A few dressed operators in place of all of T1 and T2: 8 electrons in 6 orbitals of the molecule N=C(N)N=S with its N1–C bond stretched to 2.05 Å

The molecule CH₃N₃S (SMILES N=C(N)N=S, with its heavy atoms numbered from the left), with its N1–C bond stretched from 1.28 to 2.05 Å. Bond lengths in Å: N1–H6 1.01. We keep 8 electrons in 6 atom-centred combinations of RHF/6-31G orbitals, and freeze the other 38. They are 1 = sp(N1→H6), 2 = s(H6), 3 = sp(N1), 4 = p(N1→C), 5 = sp(C→N1), 6 = p(N1).

H = Σ h_pq E_pq + ½ Σ (pq|rs)(E_pq E_rs − δ_qr E_ps), where E_pq = a_p†a_q + b_p†b_q, and a and b annihilate up and down electrons. Our bounds are for this finite model, defined by these rounded integrals, with h_pq = h_qp, (pq|rs) = (qp|rs) = (rs|pq) and all others zero. Repulsion integrals under 5 were replaced by their mean field. All energies are in millihartree.
h11 = −4336, h22 = −2850, h33 = −4156, h44 = −4060, h55 = −2803, h66 = −3819, h12 = −402, h13 = −236, h14 = −26, h15 = −5, h23 = −216, h24 = −13, h25 = −31, h26 = 1, h34 = −151, h35 = −140, h36 = −1, h45 = −71, h46 = 2, h56 = 3
(11|11) = 931, (11|22) = 517, (11|33) = 626, (11|44) = 718, (11|55) = 291, (11|66) = 660, (22|22) = 796, (22|33) = 346, (22|44) = 401, (22|55) = 219, (22|66) = 388, (33|33) = 741, (33|44) = 654, (33|55) = 298, (33|66) = 613, (44|44) = 740, (44|55) = 330, (44|66) = 613, (55|55) = 657, (55|66) = 294, (66|66) = 633
(12|12) = 16, (13|13) = 52, (14|14) = 72, (16|16) = 62, (23|23) = 12, (24|24) = 6, (26|26) = 6, (34|34) = 106, (36|36) = 102, (45|45) = 7, (46|46) = 36
(11|13) = 68, (11|23) = 9, (11|35) = 13, (11|45) = −27, (22|12) = 35, (22|13) = 45, (22|14) = −6, (22|23) = −48, (22|24) = −10, (22|25) = −11, (22|34) = −12, (22|35) = 7, (22|45) = −7, (33|12) = −28, (33|13) = −42, (33|14) = −29, (33|23) = 45, (33|24) = 10, (33|35) = 16, (33|45) = −20, (44|12) = −15, (44|13) = 27, (44|23) = 24, (44|24) = 9, (44|34) = 33, (44|35) = 14, (44|45) = −21, (55|13) = −8, (55|14) = 19, (55|23) = 10, (55|24) = 12, (55|34) = 51, (55|35) = −7, (55|45) = 5, (66|12) = −10, (66|13) = 26, (66|14) = −5, (66|23) = 21, (66|24) = 6, (66|34) = 14, (66|35) = 12, (66|45) = −17
(12|13) = 10, (12|23) = −5, (13|23) = −15, (13|34) = −17, (14|15) = −6, (14|34) = 45, (14|45) = 6, (15|34) = −5, (16|26) = 5, (16|36) = 43, (16|46) = 6, (23|34) = 5, (24|34) = 9, (26|36) = 10, (34|35) = −5, (34|45) = 9, (36|46) = 11, (36|56) = 5

Can we bound the energy E of the lowest singlet to within 0.2 with a few well-chosen sums of cubic operators? The variational 2-RDM (two-electron reduced density matrix) lower bound, or bootstrap, is a semidefinite program. Its unknowns are the one- and two-body moments (expectation values), and it minimizes ⟨H⟩ under conditions that the true state meets. The moments that it finds, the minimizer, need not be those of any state. They can be taken real, and averaged over spin rotations. We start with the sum rules ⟨N⟩ = 8, ⟨E_pq N⟩ = 8⟨E_pq⟩ and ⟨S²⟩ = 0, and with ⟨O†O⟩ ≥ 0 for every O that removes two electrons (the P condition), adds two (Q) or moves one (G). The three-index conditions T1 and T2 are large, so we impose them only on a few chosen operators, such as eigenvectors of their matrices at the current minimizer. Each can give a separate inequality, or a row of a small matrix, which covers their combinations too. At each step we try further conditions, shortlist them by their results, and from that list keep the cheapest that meets the target, or else the cheapest that gains at least three quarters as much as the best.

For orbital 1, say, α1 = a1†a1, β1 = b1†b1, α1′ = 1 − α1, n1 = E11, m1 = 2 − n1, q1 = n1 − 1, S1 is its spin, and z1 projects on zero occupation. A configuration lists the number of electrons in each orbital. The upper bound comes from a trial state, here the lowest singlet eigenvector, at −17604.201. Its main configurations, with their weights rounded down, are 112022 35.8%, 202022 21.0%, 112112 19.4%, 202112 8.9%, 022022 6.6%, 022112 4.7%. Numbers are computed in floating point unless they are called proved. Proved bounds are rounded outwards. Unproved energies and gains can be off by 1 in their last digit, as we round them so that they add up. Working uses the printed numbers, an expectation value given without working uses the unrounded moments, and a 0 may be a small number rounded.

Step 1. P, Q and G give −17607.129, which leaves a gap of 2.928. We show a few of the moments, rounded, in units of 10⁻⁴. We mostly pick ones that differ a lot from the trial state's, or that a test below depends on.
moment | meaning | trial state | minimizer
m3 | holes in sp(N1) | 179 | 217
m3n4 | holes in sp(N1) times electrons in p(N1→C) | 319 | 403
S1·S2 | spin correlation of sp(N1→H6) and s(H6) | −4274 | −4334
S1·S4 | spin correlation of sp(N1→H6) and p(N1→C) | 58 | 81
S2·S4 | spin correlation of s(H6) and p(N1→C) | −64 | −82
E41² | a pair from sp(N1→H6) to p(N1→C) | −176 | −295
E23E12 | electrons from sp(N1) to s(H6) and from s(H6) to sp(N1→H6) | −238 | −164
Against the trial state, the minimizer changes the terms of H that move no electrons by −1.87. Among the others, it saves most on moving an electron from sp(N1) to sp(N1→H6) (−0.89), then a pair from sp(N1→H6) to p(N1→C) (−0.86), then two electrons from sp(N1→H6) and sp(N1) to p(N1→C) (−0.57).

Erdahl's T1 condition is ⟨O†O + OO†⟩ ≥ 0 for any sum O of products of three annihilators. The three-body terms cancel. T2 is like T1, but for products of a creator followed by two annihilators.
We count one eigenvector for each spin multiplet, and mark the quartets with a star. T1's lowest eigenvalues are −28, −22, −18, −9.2, −8.4, −7.3, −6.2. T2's lowest eigenvalues are −54, −43, −41, −37, −37, −34, −33*. The lowest eigenvector of T2 begins 0.40 a4†b2a2 − 0.36 a5†b2a2 − 0.29 a4†b4a4 − 0.24 a4†b1a1 + 0.24 b2†b4b2. These terms carry 49% of its weight, and on their own give ⟨O†O + OO†⟩ = 502, so the small terms are what makes it negative.

To find the numbered tests, we scan thousands of simple three-index inequalities at the minimizer, and pick a few that it breaks, favouring short ones with a large estimated gain.

(1) This tests the amplitude for moving two electrons from sp(N1) to sp(N1→H6) and s(H6) with the T2 operators u = b3†a1a2, v = b3†a2a3 and w = b2†a2a3, writing (u,v) for ⟨u†v + vu†⟩.
(u,u) = ⟨α1α2β3′ + α1′α2′β3⟩ = ⟨1 − α1 − α2 − β3′ + α1α2 + α1β3′ + α2β3′⟩ = 10000 − 5950 − 4059 − 108 + 10 + 61 + 49 = 3
(v,v) = ⟨α2α3β3′ + α2′α3′β3⟩ = ⟨α3′ − α2α3′ + α2β3′ − α3′β3′⟩ = 108 − 51 + 49 − 89 = 17
(w,w) = ⟨α2β2′α3 + α2′β2α3′⟩ = ⟨α2 − α2β2 − α2α3′ + β2α3′⟩ = 4059 − 1163 − 51 + 49 = 2894
(u,v) = ⟨a1†a3 − a1†a3α2 − a1†a3β3′⟩ = 22 − 17 − (−2) = 7
(u,w) = ⟨a1†b2†b3a3⟩ = 167
(v,w) = ⟨−b2†b3α2 + b2†b3α3′⟩ = −83 + 5 = −78
For O = 14u − 6v − w, (O,O) = 196(3) + 36(17) + 2894 − 168(7) − 28(167) + 12(−78) = −2694, which is impossible. The trial state gives 1551. Mixing in 2694/4245 ≈ 63% of the trial state would repair it, so alone it can close at most that much of the gap.

T2′ extends T2 by letting each of its two squares add its own single annihilators, on any of the same orbitals, to O. Three sets in braces give the orbitals for each of O's three factors. Eigenvectors halfway to the trial state are taken at the mean of its moments and the minimizer's.
A condition's cost is its number of Lagrange multipliers: one for an equation or inequality, and r(r + 1)/2 for each spin block with r rows, which makes 2034 for P, Q and G. Its gain is the rise in the bound when we add it and solve again.
condition | cost | gain
lowest T2 eigenvector | 1 | 0.338
(1) alone | 1 | 0.178
5 lowest T1 eigenvectors as separate inequalities | 5 | 0.461
5 lowest T2 eigenvectors as separate inequalities | 5 | 0.562
5 lowest T2 eigenvectors halfway to the trial state as one matrix | 11 | 1.004
5 lowest T1 eigenvectors as one matrix | 15 | 0.704
5 lowest T1 eigenvectors halfway to the trial state as one matrix | 15 | 0.890
5 lowest T2 eigenvectors as one matrix | 15 | 0.749
T2 on {1,4,5}†{1}{2} | 27 | 0.025
8 lowest T1 eigenvectors as one matrix | 36 | 0.770
T2′ on the commutators [H, a_p] | 171 | 0.000
We keep the 5 lowest T2 eigenvectors halfway to the trial state as one matrix, and the gap falls to 1.924.

Step 2.
moment | meaning | trial state | minimizer
q2 | excess electrons in s(H6) | −1891 | −1877
S1·S2 | spin correlation of sp(N1→H6) and s(H6) | −4274 | −4317
S1·S4 | spin correlation of sp(N1→H6) and p(N1→C) | 58 | 81
S2·S5 | spin correlation of s(H6) and sp(C→N1) | 58 | 78
E41E43 | electrons from sp(N1→H6) to p(N1→C) and from sp(N1) to p(N1→C) | −117 | −271

T1's lowest eigenvalues are −18, −15, −12, −9.8, −6.4, −6.0, 0.0. T2's lowest eigenvalues are −32, −28, −24, −24*, −23, −21, −20. The lowest eigenvector of T2 begins 0.27 a2†b1a1 + 0.23 b5†b2b1 + 0.21 a4†b4a1 − 0.20 a1†a4b2 − 0.18 a2†a3b2. These terms carry 24% of its weight, and on their own give ⟨O†O + OO†⟩ = 591.

(2) This tests the amplitude for moving two electrons from sp(N1) to sp(N1→H6) and s(H6) with the T2 operators u = b3†a1a2, v = b6†a2a6 and w = b1†a1a3.
(u,u) = ⟨α1α2β3′ + α1′α2′β3⟩ = ⟨1 − α1 − α2 − β3′ + α1α2 + α1β3′ + α2β3′⟩ = 10000 − 5950 − 4062 − 100 + 13 + 58 + 46 = 5
(v,v) = ⟨α2α6β6′ + α2′α6′β6⟩ = ⟨α6′ − α2α6′ + α2β6′ − α6′β6′⟩ = 82 − 37 + 38 − 81 = 2
(w,w) = ⟨α1β1′α3 + α1′β1α3′⟩ = ⟨α1 − α1β1 − α1α3′ + β1α3′⟩ = 5950 − 3069 − 62 + 58 = 2877
(u,v) = ⟨a1†b6†b3a6⟩ = −3
(u,w) = ⟨−a2†b1†b3a3⟩ = −145
(v,w) = 0
For O = 20u + 9v + w, (O,O) = 400(5) + 81(2) + 2877 + 360(−3) + 40(−145) + 18(0) = −1841, which is impossible. The trial state gives 2288.

condition | cost | gain
lowest T1 eigenvector | 1 | 0.148
5 lowest T1 eigenvectors as separate inequalities | 5 | 0.259
5 lowest T2 eigenvectors as separate inequalities | 5 | 0.354
(2) with any coefficients | 6 | 0.028
4 lowest T1 eigenvectors halfway to the trial state as one matrix | 10 | 0.365
5 lowest T2 eigenvectors as one matrix | 11 | 0.369
5 lowest T2 eigenvectors halfway to the trial state as one matrix | 11 | 0.562
5 lowest T1 eigenvectors as one matrix | 15 | 0.277
5 lowest T2 eigenvectors in one matrix with those kept | 39 | 0.497
T1 on {2}{1,2}{1,4,5} | 39 | 0.001
We keep the 5 lowest T2 eigenvectors halfway to the trial state as one matrix, and the gap falls to 1.362.

Step 3.
moment | meaning | trial state | minimizer
z6 | p(N1) empty | 78 | 85
S1·S4 | spin correlation of sp(N1→H6) and p(N1→C) | 58 | 85
S2·S4 | spin correlation of s(H6) and p(N1→C) | −64 | −92
S4·S6 | spin correlation of p(N1→C) and p(N1) | 0 | −6
E41E43 | electrons from sp(N1→H6) to p(N1→C) and from sp(N1) to p(N1→C) | −117 | −234

T1's lowest eigenvalues are −9.0, −6.0, −4.4, −2.6, −1.8, −0.1. T2's lowest eigenvalues are −18, −17, −16, −16, −15, −15, −14*. The lowest eigenvector of T2 begins 0.31 a5†b2a2 − 0.29 a4†b2a2 + 0.27 a4†b1a1 − 0.23 b3†b2b1 + 0.18 a2†b5a2 − 0.18 a3†a2b1. These terms carry 37% of its weight, and on their own give ⟨O†O + OO†⟩ = 416.

(3) This tests the amplitude for moving an electron from sp(C→N1) to p(N1→C) with the T2 operators u = b6†a4a6, v = b6†a5a6 and w = b6†a1a6.
(u,u) = ⟨α4α6β6′ + α4′α6′β6⟩ = ⟨α6′ − α4α6′ + α4β6′ − α6′β6′⟩ = 89 − 87 + 83 − 85 = 0
(v,v) = ⟨α5α6β6′ + α5′α6′β6⟩ = ⟨β6′ + α5′α6′ − α5′β6′ − α6′β6′⟩ = 89 + 1 − 2 − 85 = 3
(w,w) = ⟨α1α6β6′ + α1′α6′β6⟩ = ⟨α6′ − α1α6′ + α1β6′ − α6′β6′⟩ = 89 − 53 + 54 − 85 = 5
(u,v) = ⟨−a4†a5α6′ + a4†a5β6′⟩ = −1 + 3 = 2
(u,w) = ⟨−a4†a1α6′ + a4†a1β6′⟩ = −8 + 10 = 2
(v,w) = ⟨−a1†a5α6′ + a1†a5β6′⟩ = −(−4) + (−5) = −1
For O = 3u − 2v − w, (O,O) = 9(0) + 4(3) + 5 − 12(2) − 6(2) + 4(−1) = −23, which is impossible. The trial state gives 0.3.

To search for good orbitals for a type of condition, we estimate the gains of many choices, solve with up to three of the most promising, and list the best. Other candidates may just take the orbitals of a numbered test. In all we solve with 11 conditions, and list 10.
condition | cost | gain
lowest T1 eigenvector | 1 | 0.031
(3) alone | 1 | 0.003
5 lowest T1 eigenvectors as separate inequalities | 5 | 0.058
5 lowest T2 eigenvectors as separate inequalities | 5 | 0.192
3 lowest T1 eigenvectors halfway to the trial state as one matrix | 6 | 0.066
5 lowest T1 eigenvectors as one matrix | 15 | 0.111
5 lowest T2 eigenvectors as one matrix | 15 | 0.253
5 lowest T2 eigenvectors halfway to the trial state as one matrix | 15 | 0.340
T1 on {1,2}{1,2}{2,3,4} | 58 | 0.001
5 lowest T2 eigenvectors in one matrix with those kept | 94 | 0.380
We keep the 5 lowest T2 eigenvectors halfway to the trial state as one matrix, and the gap falls to 1.022.

Step 4.
moment | meaning | trial state | minimizer
z6 | p(N1) empty | 78 | 86
S1·S4 | spin correlation of sp(N1→H6) and p(N1→C) | 58 | 83
S2·S4 | spin correlation of s(H6) and p(N1→C) | −64 | −95
E41 | an electron from sp(N1→H6) to p(N1→C) | 77 | 129
E46E65 | electrons from p(N1) to p(N1→C) and from sp(C→N1) to p(N1) | 3 | −3
Against the trial state, the minimizer changes the terms of H that move no electrons by −1.32. Among the others, it saves most on moving an electron from sp(N1→H6) to p(N1→C) (−0.54), then two electrons from sp(N1→H6) and sp(N1) to p(N1→C) (−0.50), then an electron from sp(N1) to sp(N1→H6) (−0.33).

T1's lowest eigenvalues are −7.4, −6.1, −4.4, −2.8, −0.6. T2's lowest eigenvalues are −17, −13, −13, −12, −12*, −11, −10. The lowest eigenvector of T2 begins 0.20 a3†b3a1 − 0.18 a1†b2a2 + 0.17 a2†b3a2 − 0.17 a3†b3a2 + 0.16 a2†b1a1. These terms carry 16% of its weight, and on their own give ⟨O†O + OO†⟩ = 374.

(4) This tests the amplitude for moving an electron from sp(C→N1) to p(N1→C) with the T2 operators u = b6†a4a6, v = b6†a5a6 and w = b6†a2a6.
(u,u) = ⟨α4α6β6′ + α4′α6′β6⟩ = ⟨α6′ − α4α6′ + α4β6′ − α6′β6′⟩ = 90 − 87 + 84 − 86 = 1
(v,v) = ⟨α5α6β6′ + α5′α6′β6⟩ = ⟨β6′ + α5′α6′ − α5′β6′ − α6′β6′⟩ = 90 + 1 − 4 − 86 = 1
(w,w) = ⟨α2α6β6′ + α2′α6′β6⟩ = ⟨α6′ − α2α6′ + α2β6′ − α6′β6′⟩ = 90 − 39 + 41 − 86 = 6
(u,v) = ⟨−a4†a5α6′ + a4†a5β6′⟩ = −1 + 4 = 3
(u,w) = ⟨−a4†a2α6′ + a4†a2β6′⟩ = −(−11) + (−10) = 1
(v,w) = ⟨−a2†a5α6′ + a2†a5β6′⟩ = −5 + 3 = −2
For O = 2u − 2v − w, (O,O) = 4(1) + 4(1) + 6 − 8(3) − 4(1) + 4(−2) = −22, which is impossible. The trial state gives 0.6.

condition | cost | gain
lowest T2 eigenvector | 1 | 0.071
(4) alone | 1 | 0.010
5 lowest T1 eigenvectors as separate inequalities | 5 | 0.061
5 lowest T2 eigenvectors as separate inequalities | 5 | 0.136
3 lowest T1 eigenvectors halfway to the trial state as one matrix | 6 | 0.067
5 lowest T2 eigenvectors as one matrix | 11 | 0.162
5 lowest T1 eigenvectors as one matrix | 15 | 0.086
T2 on {1,2}†{4}{1,2} | 46 | 0.002
5 lowest T2 eigenvectors in one matrix with those kept | 159 | 0.318
We keep the 5 lowest T2 eigenvectors in one matrix with those kept, and the gap falls to 0.704.

Step 5. The unit is now 10⁻⁵.
moment | meaning | trial state | minimizer
z6 | p(N1) empty | 778 | 849
S1·S4 | spin correlation of sp(N1→H6) and p(N1→C) | 580 | 684
S2·S4 | spin correlation of s(H6) and p(N1→C) | −644 | −770
E43² | a pair from sp(N1) to p(N1→C) | −13422 | −13950
E46E65 | electrons from p(N1) to p(N1→C) and from sp(C→N1) to p(N1) | 27 | −2

T1's lowest eigenvalues are −51, −26, −18, −3.2. T2's lowest eigenvalues are −99, −98, −84, −73, −71, −70, −69.

(5) This tests the amplitude for moving an electron from sp(C→N1) to p(N1→C) with the T2 operators u = b6†a4a6, v = b6†a5a6 and w = b6†a1a6.
(u,u) = ⟨α4α6β6′ + α4′α6′β6⟩ = ⟨α6′ − α4α6′ + α4β6′ − α6′β6′⟩ = 869 − 840 + 826 − 849 = 6
(v,v) = ⟨α5α6β6′ + α5′α6′β6⟩ = ⟨β6′ + α5′α6′ − α5′β6′ − α6′β6′⟩ = 869 + 6 − 19 − 849 = 7
(w,w) = ⟨α1α6β6′ + α1′α6′β6⟩ = ⟨α6′ − α1α6′ + α1β6′ − α6′β6′⟩ = 869 − 527 + 533 − 849 = 26
(u,v) = ⟨−a4†a5α6′ + a4†a5β6′⟩ = −10 + 22 = 12
(u,w) = ⟨−a4†a1α6′ + a4†a1β6′⟩ = −88 + 78 = −10
(v,w) = ⟨−a1†a5α6′ + a1†a5β6′⟩ = −(−22) + (−15) = 7
For O = 3u − 3v + w, (O,O) = 9(6) + 9(7) + 26 − 18(12) + 6(−10) − 6(7) = −175, which is impossible. The trial state gives 12.

condition | cost | gain
lowest T1 eigenvector | 1 | 0.017
2 lowest T1 eigenvectors halfway to the trial state as one matrix | 3 | 0.021
4 lowest T1 eigenvectors as separate inequalities | 4 | 0.025
5 lowest T2 eigenvectors as separate inequalities | 5 | 0.073
(5) with any coefficients | 6 | 0.003
4 lowest T1 eigenvectors as one matrix | 10 | 0.037
5 lowest T2 eigenvectors halfway to the trial state as one matrix | 11 | 0.108
5 lowest T2 eigenvectors as one matrix | 15 | 0.078
5 lowest T2 eigenvectors in one matrix with those kept | 259 | 0.131
We keep the 5 lowest T2 eigenvectors halfway to the trial state as one matrix, and the gap falls to 0.596.

Step 6. The unit is now 10⁻⁴.
moment | meaning | trial state | minimizer
m5 | holes in sp(C→N1) | 3604 | 3555
m6 | holes in p(N1) | 156 | 174
S4·S5 | spin correlation of p(N1→C) and sp(C→N1) | −2494 | −2462
E41 | an electron from sp(N1→H6) to p(N1→C) | 77 | 121
E43² | a pair from sp(N1) to p(N1→C) | −1342 | −1389

T1's lowest eigenvalues are −3.4, −2.3, −1.4, −0.3. T2's lowest eigenvalues are −6.3, −6.2, −5.7, −5.4, −5.1*, −4.9, −4.8.

condition | cost | gain
lowest T2 eigenvector | 1 | 0.019
4 lowest T1 eigenvectors as separate inequalities | 4 | 0.011
5 lowest T2 eigenvectors as separate inequalities | 5 | 0.026
3 lowest T1 eigenvectors halfway to the trial state as one matrix | 6 | 0.015
4 lowest T1 eigenvectors as one matrix | 10 | 0.018
5 lowest T2 eigenvectors as one matrix | 11 | 0.029
5 lowest T2 eigenvectors in one matrix with those kept | 340 | 0.103
We keep the 5 lowest T2 eigenvectors in one matrix with those kept, and the gap falls to 0.493.

We stop here, at our limit of six steps.

These six additions cost 547, and fall short of the target. Leaving out each addition in turn would lose 0.000, 0.000, 0.000, 0.000, 0.000 and 0.103. For comparison, P, Q and G would leave 1.840 with all of T1 at a cost of 2695, or 0.028 with all of T2′ at a cost of 30201.

For the conditions that we kept, the Lagrange multipliers write H as a constant plus terms with nonnegative expectation values (a sum-of-squares certificate, too long to print). Rounding them and the trial state, checking in exact arithmetic and rounding the result outwards proves −17604.694 ≤ E ≤ −17604.201.
Evaluating the certificate in the trial state shows where the remaining gap is, rounded so as to add up: 0.028 in P, 0.084 in Q, 0.104 in G and 0.277 in step 6's addition. The other conditions have under 0.001 each.